Stark shift of 4-aminooxazole at 100 kV/cm

Treat 4-aminooxazole (SMILES Nc1cocn1) as a rigid rotor with principal axes a, b and c, ignoring nuclear spin and any torsion or inversion (whose tunnelling can average away a component of a real dipole). Its calculated dipole (B3LYP/def2-SVPD) is 0.78 D along the a axis, 1.13 D along the b axis and 1 D along the c axis. With no angular momentum about the field, a state is a function of the field's direction n = (x, y, z) in the frame (a, b, c). In GHz, with its rounded rotational constants, a coupling of 0.5034 per D·kV/cm and L = −i n×∇ on the unit sphere,

H = 9.54 L_x² + 3.68 L_y² + 2.66 L_z² − 39.3x − 56.9y − 50.3z.

Bound its lowest eigenvalue E, and how well 100 kV/cm orients the dipole. All claims are about this model, not about experiment.

Bounds, including derived ones and any figure marked "at least", are rounded outwards (lower ones down, upper ones up), and the field term's minimum is rounded down. Gaps and percentages come from the printed bounds.

The field term alone gives E ≥ −85.5114. To use the kinetic energy, take Barta's bound E ≥ min Hψ/ψ with ψ = exp(k·n). The linear part of this local energy is (6.34k_x − 39.3)x + (12.2k_y − 56.9)y + (13.22k_z − 50.3)z, and the rest is −9.54(n×k)_x² − 3.68(n×k)_y² − 2.66(n×k)_z². Cancelling the linear part, with k ≈ (6.2, 4.66, 3.8), proves E ≥ −475, worse than before. The better choice k = (1.2, 1.38, 1.2) has

Hψ/ψ ≈ −31.692x − 40.064y − 34.436z − 10.365x² + 8.81xy + 10.598xz − 17.568y² + 31.596yz − 23.467z².

Add 36.8(x² + y² + z² − 1), which is zero, and complete the squares:

26.44(x + 0.1666y + 0.2005z − 0.5994)² + 18.5(y + 0.8063z − 0.9402)² + 0.2442(z − 0.07549)² − 62.651.

Done in exact fractions, this gives E ≥ −62.66.

From above, k = (1.5, 1.8, 1.5) has |⟨n⟩| = coth 2|k| − 1/(2|k|) = 0.820308, with |k| = 2.78209, and energy (0.820308/2.78209)(3.17·1.5² + 6.1·1.8² + 6.61·1.5² − 39.3·1.5 − 56.9·1.8 − 50.3·1.5). Hence E ≤ −57.51.

For a convergent ladder, keep the spherical harmonics up to J, and within the rest replace the field term by its minimum, about −85.5114. That lowers H and leaves only shell J + 1 coupled; higher shells lie above 2.66(J + 2)(J + 3) − 85.5114. At J = 0 the coupled levels solve E = −39.3²/[3(−79.17 − E)] − 56.9²/[3(−73.31 − E)] − 50.3²/[3(−72.29 − E)], and the bound is the least of all these.

J | lower | Ritz (upper) | gap/|E| | time
0 | −100 | 0 | 173% | 5 ms
1 | −85 | −44 | 71% | 4 ms
2 | −69 | −55 | 24% | 5 ms
3 | −58.9 | −57.5 | 2.4% | 6 ms
4 | −57.991 | −57.923 | 0.12% | 7 ms
5 | −57.9557 | −57.9527 | 0.0052% | 9 ms
6 | −57.954471 | −57.954379 | 0.00016% | 10 ms
7 | −57.954441 | −57.954438 | 5.2×10⁻⁶% | 10 ms

So the exponentials miss E by 8.1% from below and 0.77% from above, and the ladder passes them at J = 3 and J = 4. Second-order perturbation theory, −(39.3²/6.34 + 56.9²/12.2 + 50.3²/13.22)/3 = −233, is too low by at least 170. Harmonic libration about the field, with quanta 23.01 and 37.49, gives half their sum less 85.5114, or −55.26, too high by at least 2.6. Taken alone, the dipole along a gives [−25.160, −25.159], the dipole along b gives [−34.184, −34.183] and the dipole along c gives [−28.222, −28.221]; their sum is too low by at least 29.

E is concave in the field, and its slope against the relative field is −√(39.3² + 56.9² + 50.3²)⟨cos⟩, for the angle between dipole and field. At 99 and 101 kV/cm it is at least −57.25167 and −58.65799, against at most −57.95443 midway. So (−57.25167 + 57.95443)/0.01 ≤ √(39.3² + 56.9² + 50.3²)⟨cos⟩ ≤ (−57.95443 + 58.65799)/0.01, and for 4-aminooxazole ⟨cos⟩ lies in [0.82183, 0.82277]. The last Ritz state has ⟨n⟩ = (0.438, 0.533, 0.453), uncertified, for a dipole along (0.46, 0.665, 0.588). The next eigenvalue of this H, 6.34 above E without a field, lies in [−35.54485, −35.54479] by the last row's matrices, which is 22.4095 to 22.4097 above it.

Gaps and ratios use the printed bounds unless stated. Intermediate decimals and uncertified values are each rounded from full precision. The comparisons with E use the table's best bounds, which are tighter than the worked exponentials'.